A bulk exciton with Rashba coupling in both bands

In effective atomic units, H = ½p² + ½(σ_xp_y − σ_yp_x) + 0.4(τ_xp_y − τ_yp_x) − 1/r describes the relative motion at zero total momentum, with Pauli matrices σ and τ for the two carriers and no exchange. Enclose E, the second level with J_z = L_z + (σ_z + τ_z)/2 = 0, even parity under x → −x combined with σ_xτ_x and even parity in z, in the 3D continuum.

Bounds are rounded outwards (lower ones down, upper ones up). Gaps and percentages come from the printed numbers.

The mirror parity makes the two helicities equal, so the couplings add. Without the attraction, H₀ has in this sector the lowest band ½p² − √((0.9p_y)² + (0.9p_x)²). Its minimum is at |p| = 0.9, where the energy is E₀ = −0.9²/2 = −0.405. Below, a label (m, spin) stands for its normalized projection on the mirror sector, so that m = 0 with ↑↓ has the spinor (|↑↓⟩ + |↓↑⟩)/√2.

Giving 0.175p² to the attraction puts its second level in this sector, n = 2, at −0.125/0.35. Then the band of H₀ − 0.175p² starts at −0.9²/1.3 = −81/130. Together, E ≥ −0.9803.

To prove E ≥ ε, show that H − ε has at most one negative eigenvalue. For a share t of the kinetic energy, write H − ε = [t(p² + λ²)/2 − 1/r] + W. The bracket is diagonal in the Sturmians, which are Coulomb functions with the common exponent λ and ⟨1/r⟩ = 1. Its entries are tλn − 1, with n = radial nodes + ℓ + 1, so only the first few are negative. If W ≥ 0, then W ≥ WP(PWP)⁻¹PW for any projector P (Aronszajn), and with P on a few Sturmians that leaves a finite matrix.

Now P takes all Sturmians with n ≤ N. The upper bound is Rayleigh–Ritz's in the same shells, with its own λ, and both are checked in interval arithmetic.
N | functions | λ | t | lower | upper | gap/binding | seconds, given λ
2 | 3 | 1.3 | 0.3 | −0.84 | −0.12 | 3.8 | 0.008
3 | 6 | 1.2 | 0.25 | −0.74 | −0.44 | 1.6 | 0.008
5 | 15 | 1.2 | 0.19 | −0.637 | −0.566 | 0.37 | 0.008
7 | 28 | 1.2 | 0.165 | −0.6051 | −0.5900 | 0.079 | 0.01
10 | 55 | 1 | 0.19 | −0.59640 | −0.59551 | 0.0047 | 0.01
14 | 105 | 1 | 0.19 | −0.5959152 | −0.5959010 | 7.4e-5 | 0.02
20 | 210 | 1 | 0.19 | −0.595908322 | −0.595908301 | 1.1e-7 | 0.04
The binding energy obeys 0.190908301 ≤ E₀ − E ≤ 0.190908322, and relative gaps use its lower end. The earlier lower bound falls short of the best upper one by 201% (shared kinetic energy).

Keeping only the lowest angular momenta, at N = 14 and the same λ, with t searched afresh:
max ℓ | its weight in ψ at N = 20 (uncertified) | lower | upper
0 | 0.3653 | −0.85 | −0.12
1 | 0.4025 | −0.73 | −0.510
2 | 0.1320 | −0.666 | −0.561
3 | 0.0653 | −0.630 | −0.585
4 | 0.0217 | −0.609 | −0.5916

The best Ritz function's moments (uncertified) are ⟨1/r⟩ ≈ 0.346, ⟨r⟩ ≈ 3.81, ⟨σ_xp_y − σ_yp_x⟩ ≈ −0.940, ⟨τ_xp_y − τ_yp_x⟩ ≈ −0.940 and ⟨σ·τ⟩ ≈ 1.00.

Other levels, bounded the same way:
sector | level | lower | upper | level − E ≥ | ≤
J_z = 0, odd mirror parity, even in z | 1 | −0.50991 | −0.50990 | 0.08599 | 0.08601
J_z = 1, even in z | 1 | −0.96363 | −0.96362 | −0.36773 | −0.36771
J_z = 2, even in z | 1 | −0.68569 | −0.68566 | −0.08979 | −0.08975
J_z = 0, even mirror parity, even in z | 1 | −1.10242 | −1.10239 | −0.50652 | −0.50648

Varying a factor on the coupling:
factor | E₀ | binding at least | at most
0.3 | −0.03645 | 0.14671 | 0.14673
0.7 | −0.1985 | 0.17724 | 0.17725
1 | −0.405 | 0.19090 | 0.19091
1.4 | −0.7938 | 0.20180 | 0.20181